Searching for the best lower bound from a fixed number of operators: 6 electrons in 5 orbitals of cyanamide with its N1–H5 bond stretched to 2.10 Å

Cyanamide (CH₂N₂, SMILES NC#N, with its heavy atoms numbered from the left), with its N1–H5 bond stretched from 1.01 to 2.10 Å. Bond lengths in Å: C–N3 1.15. We keep 6 electrons in 5 atom-centred combinations of RHF/cc-pVDZ orbitals, and freeze the other 16. They are 1 = sp(N1), 2 = p(N1→H5), 3 = s(H5), 4 = p(C), 5 = p(N3).

Let a_p and b_p remove an up and a down electron from orbital p, and E_pq = a_p†a_q + b_p†b_q. Then H = Σ h_pq E_pq + ½ Σ (pq|rs) (E_pq E_rs − δ_qr E_ps) is defined by these rounded integrals, with h_pq = h_qp and (pq|rs) = (qp|rs) = (rs|pq). Any others are set to zero. That can drop small repulsion integrals, apart from their mean field, which we add to h. With that and the rounding, this H is only a model of the active space. Energies are in millihartree.
h11 = −2649, h22 = −2576, h33 = −1593, h44 = −1969, h55 = −1599, h12 = −73, h13 = −30, h14 = −33, h15 = 8, h23 = −31, h24 = 117, h25 = −9, h34 = 4, h35 = −4, h45 = −180
(11|11) = 715, (11|22) = 609, (11|33) = 249, (11|44) = 331, (11|55) = 211, (22|22) = 725, (22|33) = 286, (22|44) = 336, (22|55) = 205, (33|33) = 644, (33|44) = 181, (33|55) = 137, (44|44) = 648, (44|55) = 388, (55|55) = 745
(12|12) = 56, (14|14) = 3, (23|23) = 6, (24|24) = 4, (45|45) = 8
(11|12) = 9, (11|14) = −2, (11|15) = 3, (11|23) = −19, (11|24) = 7, (11|25) = −8, (11|34) = −3, (11|35) = 2, (11|45) = −9, (22|12) = 26, (22|14) = 3, (22|23) = −19, (22|24) = 9, (22|25) = −9, (22|34) = −4, (22|35) = 2, (22|45) = −9, (33|12) = 26, (33|13) = −3, (33|14) = 2, (33|23) = −11, (33|34) = −3, (33|35) = −7, (33|45) = −2, (44|12) = −13, (44|14) = −2, (44|15) = −2, (44|23) = −3, (44|24) = 7, (44|34) = 4, (44|45) = −7, (55|12) = −6, (55|14) = −5, (55|15) = 5, (55|24) = 10, (55|25) = −8, (55|34) = 5, (55|35) = −5, (55|45) = −10
(12|13) = −3, (12|14) = 2, (12|23) = 2, (12|24) = 4

E₀ is the lowest energy of this finite-basis H for 6 electrons with total spin 0. ⟨H⟩ is linear in the moments γ_pq = ⟨E_pq⟩ and Γ(pq|rs) = ⟨E_pq E_rs⟩ − δ_qr γ_ps, the spin-free one- and two-electron reduced density matrices (RDMs). As H is real, we can take the state to be real, with γ_pq = γ_qp and Γ(pq|rs) = Γ(rs|pq) = Γ(qp|sr). Minimizing ⟨H⟩ over all values of the moments that meet a chosen set of necessary conditions is a semidefinite program, and gives a lower bound (the variational 2-RDM method, or bootstrap).

Our operators are the excitations E_pq, the triplet excitations M_pq = √6 b_p†a_q, the singlet pairs S_pq = b_q a_p + b_p a_q, the triplet pairs T_pq = √6 a_q a_p, the hole pairs S† and T†, and c_p = √2 a_p and c†. The square roots only clear fractions. Averaging a state over all directions of its spin leaves γ and Γ unchanged, so we always do so, for trial states too. Then γ and Γ determine the averages of our operators' products. Normal ordering gives
⟨E_pq†E_rs⟩ = δ_pr γ_qs + Γ(qp|rs)
⟨M_pq†M_rs⟩ = 3δ_pr γ_qs − Γ(qp|rs) − 2Γ(qs|rp)
⟨S_pq†S_rs⟩ = Γ(pr|qs) + Γ(ps|qr)
For holes, add 2δ_pq w_rs + 2δ_rs w_pq − δ_ps w_rq − δ_rq w_ps to each Γ(pq|rs), where w = δ − γ.

The N-representability conditions that we impose are:
- Sum rules, two for the number of electrons and one for the total spin: Σ γ_pp = 6, Σ_r Γ(pq|rr) = 5γ_pq and Σ_r Γ(pr|rq) = −γ_pq.
- Box bounds: 0 ≤ γ_pp ≤ 2, 0 ≤ Γ(pp|qq) ≤ 4, and any other γ is within ±1 and Γ within ±2.
- ⟨A†A⟩ ≥ 0 for each single operator A above.
- The square O†O has ⟨O†O⟩ ≥ 0 for every real combination O of the operators in a chosen basis, so that their moment matrix ⟨A†B⟩ is positive semidefinite. It has a block for each type of operator, and the constant 1 counts as type E. Complete blocks give the P (S, T), Q (S†, T†) and G (E, M) conditions.

This H is small enough to diagonalize, so we do that first. To make a trial state, we take the main kets of the exact lowest state, and optimize and round their amplitudes. This trial state, which we don't normalize, gives an upper bound. In its kets, pq creates the singlet pair a_p†b_q† + a_q†b_p†, and pp creates a_p†b_p†.
ψ = 50|11 23 45⟩ + 42|11 23 44⟩ + 39|11 23 55⟩ + 27|11 22 45⟩ + 24|11 22 35⟩ + 21|11 22 55⟩ + 19|11 35 44⟩ + 18|11 33 45⟩ + 17|11 22 44⟩ − 16|11 24 35⟩ + 15|11 33 44⟩ + 14|11 22 34⟩ − 11|11 34 55⟩ + 10|11 33 55⟩ − 8|11 24 55⟩ − 8|11 25 33⟩ + 8|11 25 44⟩ − 6|11 24 33⟩ + 5|14 22 35⟩ − 4|13 22 44⟩ + 4|14 23 55⟩ − 4|15 23 44⟩ + 3|12 35 44⟩ + 3|14 22 55⟩ − 3|15 22 44⟩ + 3|15 24 33⟩ + 2|11 44 55⟩ − 2|13 22 45⟩ − 2|15 22 33⟩ − 2|15 33 44⟩ − 2|22 33 44⟩ − 2|22 33 45⟩ − |12 33 44⟩ − |12 33 55⟩ − |13 22 55⟩ + |14 33 55⟩
Its energy is U ≈ −8463.465, and its correlation energy, counted from the determinant of its most occupied natural orbitals, is 107. The orbitals hold 1.98, 1.07, 0.95, 1.01 and 0.98 electrons, each rounded separately. By the gap we mean U minus the lower bound, and by a gain or loss a rise or fall of the lower bound. We also solve with complete blocks beforehand, and use that bound and E₀ to judge our progress and decide when to stop.

We start with these operators in the basis:
Complete blocks: S, T, T†
The bound is then −8972.

We may add 8 operators, and want the smallest gap. We first choose them greedily. At each step we look for single operators or small groups that would rule out the current minimizer, and shortlist them, mainly by cheap estimates that use ψ. We try each candidate by solving again, and keep the one that raises the bound most per operator. Those that we show or work through are picked afterwards: the winner, and a sample that favours large gains and violations. Choices are made before rounding, and ties or very near ties are broken arbitrarily. Gains, losses and computed bounds follow from the rounded gaps, so a very small gain or loss shows as zero. Moments, matrix entries, weights and other diagnostics are each rounded from unrounded values, so they can disagree in the last digits, or show as zero when small. Numbers are computed in floating point unless they are called proved. Proved bounds are rounded outwards, and the windows between them come from the printed numbers. By the minimizer we mean the optimal moments, taken near their analytic centre if they aren't unique.

In tables, O combines the new operators, and perhaps some already in the basis, so that its square has a negative average at the minimizer.

Steps 1 and 2, showing only what we keep:
step | gap | add | O | ⟨O†O⟩ | in ψ | gain
1 | 509 | S45†, S55† | S45† + S55† | −3.8 | 0.11 | 201
2 | 308 | S44† | S44† + 0.7 S45† | −1.4 | 0.14 | 40

The dual solution is a certificate: it writes ⟨H⟩ as the bound plus nonnegative terms, such as weighted squares. A term's slack is its value in ψ, so the slacks add up to the gap and show where the bound, or ψ, falls short. In a tight certificate, an operator's square can therefore have a large weight only if the operator nearly annihilates ψ. A certificate's split into squares isn't unique, so squares that we quote in different places can come from different splits. If a square averages to −v at the minimizer, forcing it up to zero should raise the bound by about kv²/2, where k is its stiffness. A new operator often gains more than that, since it allows other squares too. One extra solve gives the stiffness of every square: 1/k = gᵀ(∇²Φ)⁻¹g, where g is the gradient of that average with respect to the independent moments, and Φ = −μ Σ log det is the interior-point solver's barrier, summed over the blocks and scalar inequalities, at the central path's point with μ = gap/200.

Step 3. The gap is 268.1. We try 22 candidates, and show 12.
Slack in each block or other part of the certificate, leaving out any that rounds to zero: single operators 69, S 132, S† 8, T 2, T† 57.
(a) The minimizer has Γ(33|44) = 1.64 (0.96 in ψ), γ33 = 1.00, γ44 = 1.00, Γ(33|33) = 0.00 and Γ(44|44) = 0.20. For O = E33 − 0.9 E44,
⟨O†O⟩ = [γ33 + Γ(33|33)] + 0.81[γ44 + Γ(44|44)] − 1.8Γ(33|44) = 1.00 + 0.97 − 2.95 = −0.98, against 0.43 in ψ.
Adding E33 and E44 would give the enlarged matrix the lowest eigenvalue −0.54, whose eigenvector's square has stiffness 370, which suggests a gain of 54. They gain 32.9.
(b) The minimizer has γ24 = −0.55 (−0.38 in ψ; coefficient 234 in ⟨H⟩, counting every term with this moment), Γ(24|44) = −0.09 (−0.18 in ψ; coefficient 14 in ⟨H⟩), γ22 = 1.26, Γ(22|44) = 0.81 and Γ(24|42) = −0.38. For O = S24† − 0.9 S44†,
⟨O†O⟩ = [2 − γ22 − γ44 + Γ(22|44) + Γ(24|42)] + 0.81[4 − 4γ44 + 2Γ(44|44)] − 1.8[2Γ(24|44) − 2γ24] = 0.17 + 0.32 − 1.66 = −1.17, against 0.53 in ψ.
Adding S24† would give eigenvalue −0.78 and stiffness 68, so we expect 21. It gains 32.4.
(c) The minimizer has Γ(14|15) = 0.79 (0.00 in ψ; coefficient 0 in ⟨H⟩), Γ(11|11) = 1.47 (1.96 in ψ), γ11 = 1.73, γ55 = 1.00, Γ(44|55) = 0.76 and Γ(45|54) = 0.31. For O = S11† − 0.7 S45†,
⟨O†O⟩ = [4 − 4γ11 + 2Γ(11|11)] + 0.49[2 − γ44 − γ55 + Γ(44|55) + Γ(45|54)] − 2.8Γ(14|15) = 0.02 + 0.52 − 2.21 = −1.67, against 0.59 in ψ.
Adding S11† would give eigenvalue −2.0 and stiffness 2.2, so we expect 4.4. It gains 3.1.
Gains from other candidates: M12 and M21 → 18.4; M12, M21 and M31 → 24.8; M21, M31 and M32 → 23.0; S12† → 3.2; S13† → 3.2; S14† → 15.2; S15† → 2.8; S22† → 3.9; S34† → 1.5.
We keep S24†, which puts a singlet pair into p(N1→H5) and p(C). The new certificate has S24† in the square of S44† − 0.74 S55† − 0.7 S24† − 0.04 S45†, with weight 37, and its cross terms with S24† supply 104 of the coefficient 234 of γ24 in ⟨H⟩.

Step 4. The gap is 235.7. We try 22 candidates, and show 12.
Terms with most slack, taking at most one from each block: the square of S22 + 0.45 S23 + 0.43 S11 + 0.41 S12 + … with weight 19 has 63; the square of T24† − 0.58 T35† − 0.39 T25† + 0.39 T34† + … with weight 30 has 36.
(a) The minimizer has Γ(12|12) = −0.88 (−0.01 in ψ; coefficient 56 in ⟨H⟩) and Γ(12|13) = −0.72 (0.02 in ψ; coefficient −6 in ⟨H⟩). For A = M12, B = M21 and C = M31,
⟨A†A⟩ = 3γ22 − 2Γ(11|22) − Γ(12|21) = 0.92
⟨A†B⟩ = −3Γ(12|12) = 2.64, ⟨B†B⟩ = 3γ11 − 2Γ(11|22) − Γ(12|21) = 2.11
⟨A†C⟩ = −3Γ(12|13) = 2.17, ⟨B†C⟩ = −2Γ(11|23) − Γ(12|31) = −2.51, ⟨C†C⟩ = 3γ11 − 2Γ(11|33) − Γ(13|31) = 2.06
So O = A − 0.9B − 0.8C has ⟨O†O⟩ = −7.9, against 1.7 in ψ.
Adding M12, M21 and M31 would give eigenvalue −3.2 and stiffness 12, so we expect 61. They gain 24.3.
(b) The minimizer has Γ(14|15) = 0.56 (0.00 in ψ; coefficient 0 in ⟨H⟩) and Γ(15|15) = 0.44 (0.00 in ψ; coefficient 0 in ⟨H⟩). For A = S11†, B = S45† and C = S55†,
⟨A†A⟩ = 4 − 4γ11 + 2Γ(11|11) = 0
⟨A†B⟩ = 2Γ(14|15) = 1.12, ⟨B†B⟩ = 2 − γ44 − γ55 + Γ(44|55) + Γ(45|54) = 0.79
⟨A†C⟩ = 2Γ(15|15) = 0.89, ⟨B†C⟩ = −2γ45 + 2Γ(45|55) = −0.53, ⟨C†C⟩ = 4 − 4γ55 + 2Γ(55|55) = 0.39
So O = A − 0.7B − 0.7C has ⟨O†O⟩ = −2.8, against 0.06 in ψ.
Adding S11† would give eigenvalue −1.5 and stiffness 2.3, so we expect 2.6. It gains 3.1.
(c) The minimizer has Γ(14|44) = −0.15 (0.06 in ψ; coefficient −4 in ⟨H⟩), γ14 = 0.30 (0.12 in ψ; coefficient −66 in ⟨H⟩), Γ(11|44) = 1.53 (1.99 in ψ), γ11 = 1.69, γ44 = 1.02, Γ(14|41) = −0.82 and Γ(44|44) = 0.27. For O = S14† + 0.8 S44†,
⟨O†O⟩ = [2 − γ11 − γ44 + Γ(11|44) + Γ(14|41)] + 0.64[4 − 4γ44 + 2Γ(44|44)] + 1.6[2Γ(14|44) − 2γ14] = 0.00 + 0.29 − 1.44 = −1.15, against 0.31 in ψ.
Adding S14† would give eigenvalue −1.0 and stiffness 73, so we expect 37. It gains 25.2.
Gains from other candidates: E12, E21 and E23 → 30.8; E12, E21 and E44 → 35.4; E12, E33 and E44 → 69.0; M11, M21 and M31 → 12.7; S11†, S22† and S23† → 64.2; S12† → 3.5; S15† → 3.1; S22† → 10.6; S34† → 1.4.
We keep S14†, which puts a singlet pair into sp(N1) and p(C). Since S14† puts an electron into the nearly full sp(N1), it nearly annihilates ψ, and its square averages to only 0.018 there. The new certificate has S14† in the square of S14† + 0.38 S44† − 0.22 S55† − 0.13 S24† + …, with weight 42, and its cross terms with S14† supply −64 of the coefficient −66 of γ14 in ⟨H⟩.

Step 5. The gap is 210.5. We try 22 candidates, and show 12.
(a) The minimizer has Γ(12|12) = −0.85 (−0.01 in ψ; coefficient 56 in ⟨H⟩), γ11 = 1.75, γ22 = 1.24 and Γ(12|21) = −1.00. For O = E12 + 0.7 E21,
⟨O†O⟩ = [γ22 + Γ(12|21)] + 0.49[γ11 + Γ(12|21)] + 1.4Γ(12|12) = 0.24 + 0.37 − 1.19 = −0.58, against 0.46 in ψ.
Adding E12 and E21 would give eigenvalue −0.39 and stiffness 420, so we expect 32. They gain 18.3.
(b) The minimizer has Γ(22|24) = 0.10 (−0.22 in ψ; coefficient 18 in ⟨H⟩), γ24 = −0.39, γ44 = 0.99, Γ(22|22) = 0.48, Γ(22|44) = 0.86 and Γ(24|42) = −0.23. For O = S22† − 0.8 S24†,
⟨O†O⟩ = [4 − 4γ22 + 2Γ(22|22)] + 0.64[2 − γ22 − γ44 + Γ(22|44) + Γ(24|42)] − 1.6[2Γ(22|24) − 2γ24] = 0.00 + 0.26 − 1.57 = −1.31, against 0.18 in ψ.
Adding S22† would give eigenvalue −1.6 and stiffness 4.5, so we expect 5.8. It gains 11.2.
Gains from other candidates: E12, E21 and E31 → 23.2; E12, E21 and E32 → 32.2; M11 and M13 → 10.3; M12, M13 and M21 → 26.5; M12 and M21 → 18.0; M12, M21 and M31 → 27.1; S11† → 2.4; S12† → 4.5; S13† → 1.5; S23† → 1.9.
We keep S22†, which puts a singlet pair into p(N1→H5).

Steps 6 and 7, showing only what we keep:
step | gap | add | O | ⟨O†O⟩ | in ψ | gain
6 | 199.3 | S11† | S11† + S22† | −3.6 | 0.26 | 48.4
7 | 150.9 | S12† | S12† + S22† | −1.8 | 0.25 | 16.1

With 8 operators added, the bound is −8598.3 and the gap is 134.8.

Later choices can make earlier ones redundant, so we next try swaps. We take out each of the added operators in turn, try up to 20 likely others in its place, and list the best of them. For up to seven rounds we make the best swap, unless it gains very little. After the first round, a table may show only the best swap and a random sample of the others.

Swap 1. The gap is 134.8.
Slack by part: single operators 23, S 46, S† 12, T 1, T† 53.
Terms with most slack: the square of T24† − 0.62 T35† + 0.38 T34† − 0.32 T25† + … with weight 24 has 31; the square of S13 + 0.6 S23 − 0.53 S12 + 0.5 S33 + … with weight 14 has 23.
The off-diagonal moments that lower the minimizer's energy most, relative to ψ, are Γ(12|33) = −0.56 (0.07 in ψ; coefficient 52 in ⟨H⟩), γ13 = 0.25 (0.01 in ψ; coefficient −60 in ⟨H⟩), Γ(11|23) = 1.52 (1.22 in ψ; coefficient −38 in ⟨H⟩) and γ23 = 0.71 (0.61 in ψ; coefficient −62 in ⟨H⟩).
take out | gap without it | put in | gap then
S11† | 175.4 | S13† | 162.6
S12† | 150.9 | S13† | 140.6
S14† | 156.5 | S23† | 138.2
S22† | 190.0 | S23† | 173.3
S24† | 197.5 | S23† | 179.0
S44† | 217.5 | S23† | 197.2
S45† | 453 | S23† | 366
S55† | 258.1 | S23† | 239.9
These swaps would gain very little, if anything, so we stop.

A greedy search favours the blocks that it has already opened. So for each block that lacks more than 5 operators at the start, we also try filling it first, and using the others only once it stops gaining. In both stages we undo any last steps that gain little per operator. These are the operators picked, with the gap after each:
Block E first: E33, E44 and E54 → 361; E55 → 317; E12 → 271.3; the constant → 231.9; E45 → 176.0; E23 → 139.5.
Block M first: M43 and M53 → 409; M13 → 391; M41, M42, M51 and M52 → 307; M23 → 294.8.
Block S† first: we end with the same operators as the greedy search.
We also try a beam search, with a tighter shortlist. It extends each basis by only its most promising candidates, and keeps the best four such bases of each size, counting those with equal gaps as one. It ends with the same operators as the greedy search.

We can also work downwards, by completing blocks and then repeatedly dropping the new operators that the certificate needs least, until few enough are left:
blocks completed | new operators | gap with them all | left after pruning | gap
E | 26 | 15.41 | 1, E12, E21, E23, E33, E44, E45, E55 | 120.2
S† | 15 | 34.7 | S12†, S22†, S23†, S24†, S33†, S44†, S45†, S55† | 150.1
all | 76 | 3.57 | 1, E23, E24, E33, E42, E44, E45, E55 | 159.0
We also try completing block M, but even that doesn't beat the greedy choice, so we don't prune it.

The best choice that we kept is the constant, E12, E21, E23, E33, E44, E45 and E55, with a gap of 120.2 against the greedy 134.8. It has 0 operators in common with the greedy choice.

Completing every block, which gives all of P, Q and G, would leave a gap of 3.57. Adding the T1 and T2 conditions as well, ⟨O†O + OO†⟩ ≥ 0 for every cubic O, would leave 0.758.

The sum-of-squares certificate for the conditions that we chose, rounded to rational numbers and verified in exact arithmetic, proves E₀ ≥ −8583.7. These are some of its main squares:
weight | operator | slack
312 | E55 + 0.57 E44 + 0.43 E33 − 2.24 + … | 23
101 | S55 − 0.66 S45 − 0.14 S25 + 0.06 S15 + … | 1
96 | S44 − 0.43 S45 + 0.17 S24 − 0.05 S14 + … | 12
27 | S34 − 0.97 S35 + 0.45 S23 − 0.11 S13 + … | 4
27 | T24† + 0.49 T25† + 0.32 T34† + 0.27 T14† + … | 3
22 | S14 − 0.92 S15 + 0.8 S12 − 0.22 S11 + … | 7
The operator S55 − S45 takes an electron from the antibonding combination of p(N3) and p(C), φ5 − φ4 (where φ_p is orbital p), which holds only 0.15 electrons. So its square averages to only 0.15 in ψ, against 0.59 for S55 alone.
The operator S44 − S45 takes an electron from the antibonding combination of p(C) and p(N3), φ4 − φ5, which holds only 0.15 electrons. So its square averages to only 0.20 in ψ, against 0.74 for S44 alone.
The operator T24† + T25† puts an electron into the bonding combination of p(C) and p(N3), φ4 + φ5, which already holds 1.84 electrons. So its square averages to only 0.21 in ψ, against 1.0 for T24† alone.

With the trial state, we have proved −8583.7 ≤ E₀ ≤ −8463.4, a window of 120.3, or 1.1 times ψ's correlation energy. Our earlier diagonalization gave E₀ ≈ −8464.2, so the lower bound is off by 119.5 and the upper by 0.8.